Three lower bounds compared for a quartic-plus-sextic potential on the line

(a) A particle on the line has H = −d²/dx² + V with V = x⁶/5 + x⁴/2 (ħ²/2m = 1). E₀ is its lowest energy. Bound E₀ by a solvable potential, by a factorization and by Temple's inequality.
(b) As in (a), with V = x⁶/5 + 2x⁴.

Bounds are rounded outwards (lower ones down, upper ones up), and energy variances are rounded up. Gaps, percentages and ratios of misses come from the rounded numbers as printed.

(a) The ground state has no node, so work among even states. By symmetry all formulas are written for x > 0.

The harmonic potential V₀ = x² has levels eₙ = 4n + 1. Since
  V − V₀ + 2/5 = x⁶/5 + x⁴/2 − x² + 2/5 = (x² − 2/3)²(x²/5 + 83/120) + (3/40)(x² − 10/9)² ≥ 0
min–max gives E₀ ≥ 1 − 2/5 = 3/5.

For real W(x), integrating ‖ψ′ + Wψ‖² by parts gives H = A†A + U, with A = d/dx + W and U = V + W′ − W² (W(0) = 0 leaves no boundary term). As A†A ≥ 0, E₀ ≥ inf U, and a number lies under U if the difference can be written with no negative term. With W = bx³ + ax, U = (1/5 − b²)x⁶ + (1/2 − 2ab)x⁴ + (3b − a²)x² + a, and inf U is largest near a = 0.972 and b = 0.347. For W = 7x³/20 + 97x/100,
  W′ = 21x²/20 + 97/100 and W² = 49x⁶/400 + 679x⁴/1000 + 9409x²/10000
  U = 31x⁶/400 − 179x⁴/1000 + 1091x²/10000 + 97/100
  U − 97/100 = 31x⁶/400 − 179x⁴/1000 + 1091x²/10000 = (31/400)x²(x² − 179/155)² + 89x²/15500 ≥ 0
so E₀ ≥ 97/100 = 0.97.

Let E₁ be the next level in this sector. The harmonic potential V₀ = 9x²/4 has levels eₙ = (3/2)(4n + 1). Since
  V − V₀ + 5/3 = x⁶/5 + x⁴/2 − 9x²/4 + 5/3 = (x² − 3/2)²(x²/5 + 1/10) + (x² − 6/5)² + 1/600 ≥ 0
min–max gives E₁ ≥ 15/2 − 5/3 = 35/6. If E₁ ≥ ρ, then (H − E₀)(H − ρ) ≥ 0, so a state of mean energy η < ρ and variance σ² gives Temple's bounds η − σ²/(ρ − η) ≤ E₀ ≤ η.

For ψ = φ = e^(−3x²/4), (H − 3/2)ψ = (x⁶/5 + x⁴/2 − 9x²/4)φ. Averaging over the normalized φ², ⟨xⁿ⁺²⟩/⟨xⁿ⟩ = (n + 1)/3, so ⟨x²⟩ = 1/3, ⟨x⁴⟩ = 1/3, ⟨x⁶⟩ = 5/9, ⟨x⁸⟩ = 35/27, ⟨x¹⁰⟩ = 35/9 and ⟨x¹²⟩ = 385/27. Then
  (ψ, (H − 3/2)ψ) = ⟨x⁶/5 + x⁴/2 − 9x²/4⟩ = 1/9 + 1/6 − 3/4 = −17/36
  ‖(H − 3/2)ψ‖² = ⟨x¹²/25 + x¹⁰/5 − 13x⁸/20 − 9x⁶/4 + 81x⁴/16⟩ = 77/135 + 7/9 − 91/108 − 5/4 + 27/16 = 679/720
so η = 3/2 − 17/36 = 37/36 and σ² = 679/720 − (17/36)² = 2333/3240. Thus E₀ ≥ 37/36 − (2333/3240)/(35/6 − 37/36) = 9113/10380 > 0.877.

So 0.970 ≤ E₀ ≤ 1.028, a gap of 5.9% of the zero-point energy. Numerically (uncertified) E₀ ≈ 0.9875. On the same scale the lower bounds 0.600, 0.970 and 0.877 miss it by 39%, 1.8% and 11%, and the upper by 4.1%. Here the factorization comes 0.1105/0.0175 ≈ 6.3 times closer than Temple's inequality.

(b) The harmonic potential V₀ = 9x²/4 has levels eₙ = (3/2)(4n + 1). Since
  V − V₀ + 5/8 = x⁶/5 + 2x⁴ − 9x²/4 + 5/8 = (x² − 1/2)²(x²/5 + 21/10) + (1/10)(x² − 1)² ≥ 0
min–max gives E₀ ≥ 3/2 − 5/8 = 7/8.

With W = kx³ + bx² + ax, U = (1/5 − k²)x⁶ − 2bkx⁵ + (−2ak − b² + 2)x⁴ − 2abx³ + (3k − a²)x² + 2bx + a, and inf U is largest near a = 1.35, b = 0.155 and k = 0.440. For W = 11x³/25 + 3x²/20 + 67x/50,
  W′ = 33x²/25 + 3x/10 + 67/50 and W² = 121x⁶/625 + 33x⁵/250 + 12017x⁴/10000 + 201x³/500 + 4489x²/2500
  U = 4x⁶/625 − 33x⁵/250 + 7983x⁴/10000 − 201x³/500 − 1189x²/2500 + 3x/10 + 67/50
  U − 67/50 = x(x − 3/4)²[(4/625)x(x − 10)² + (52/16875)(x − 267/26)² + 1693/8125] + 17x⁵/6750 + 551x⁴/18000 ≥ 0
so E₀ ≥ 67/50 = 1.34.

The harmonic potential V₀ = 4x² has levels eₙ = 2(4n + 1). Since
  V − V₀ + 2 = x⁶/5 + 2x⁴ − 4x² + 2 = 2(x² − 1)² + x⁶/5 ≥ 0
min–max gives E₁ ≥ 10 − 2 = 8.

For ψ = (1 + x²)φ with φ = e^(−3x²/2), (H − 1)ψ = (x⁸/5 + 11x⁶/5 − 7x⁴ + 5x²)φ. Averaging over the normalized φ², ⟨xⁿ⁺²⟩/⟨xⁿ⟩ = (n + 1)/6, so ⟨x²⟩ = 1/6, ⟨x⁴⟩ = 1/12, ⟨x⁶⟩ = 5/72, ⟨x⁸⟩ = 35/432, ⟨x¹⁰⟩ = 35/288, ⟨x¹²⟩ = 385/1728, ⟨x¹⁴⟩ = 5005/10368 and ⟨x¹⁶⟩ = 25025/20736. Then
  ‖ψ‖² = ⟨x⁴ + 2x² + 1⟩ = 1/12 + 1/3 + 1 = 17/12
  (ψ, (H − 1)ψ) = ⟨x¹⁰/5 + 12x⁸/5 − 24x⁶/5 − 2x⁴ + 5x²⟩ = 7/288 + 7/36 − 1/3 − 1/6 + 5/6 = 53/96
  ‖(H − 1)ψ‖² = ⟨x¹⁶/25 + 22x¹⁴/25 + 51x¹²/25 − 144x¹⁰/5 + 71x⁸ − 70x⁶ + 25x⁴⟩ = 1001/20736 + 11011/25920 + 1309/2880 − 7/2 + 2485/432 − 175/36 + 25/12 = 41693/103680
so η = 1 + (53/96)/(17/12) = 189/136 and σ² = (41693/103680)/(17/12) − (53/136)² < 0.132. Thus E₀ ≥ 189/136 − 0.132/(8 − 189/136) > 1.3697.

So 1.3697 ≤ E₀ ≤ 1.3898, a gap of 1.5% of the zero-point energy. Numerically (uncertified) E₀ ≈ 1.38463. On the same scale the lower bounds 0.8750, 1.3400 and 1.3697 miss it by 37%, 3.2% and 1.1%, and the upper by 0.37%. Here Temple's inequality comes 0.04463/0.01493 ≈ 3.0 times closer than the factorization.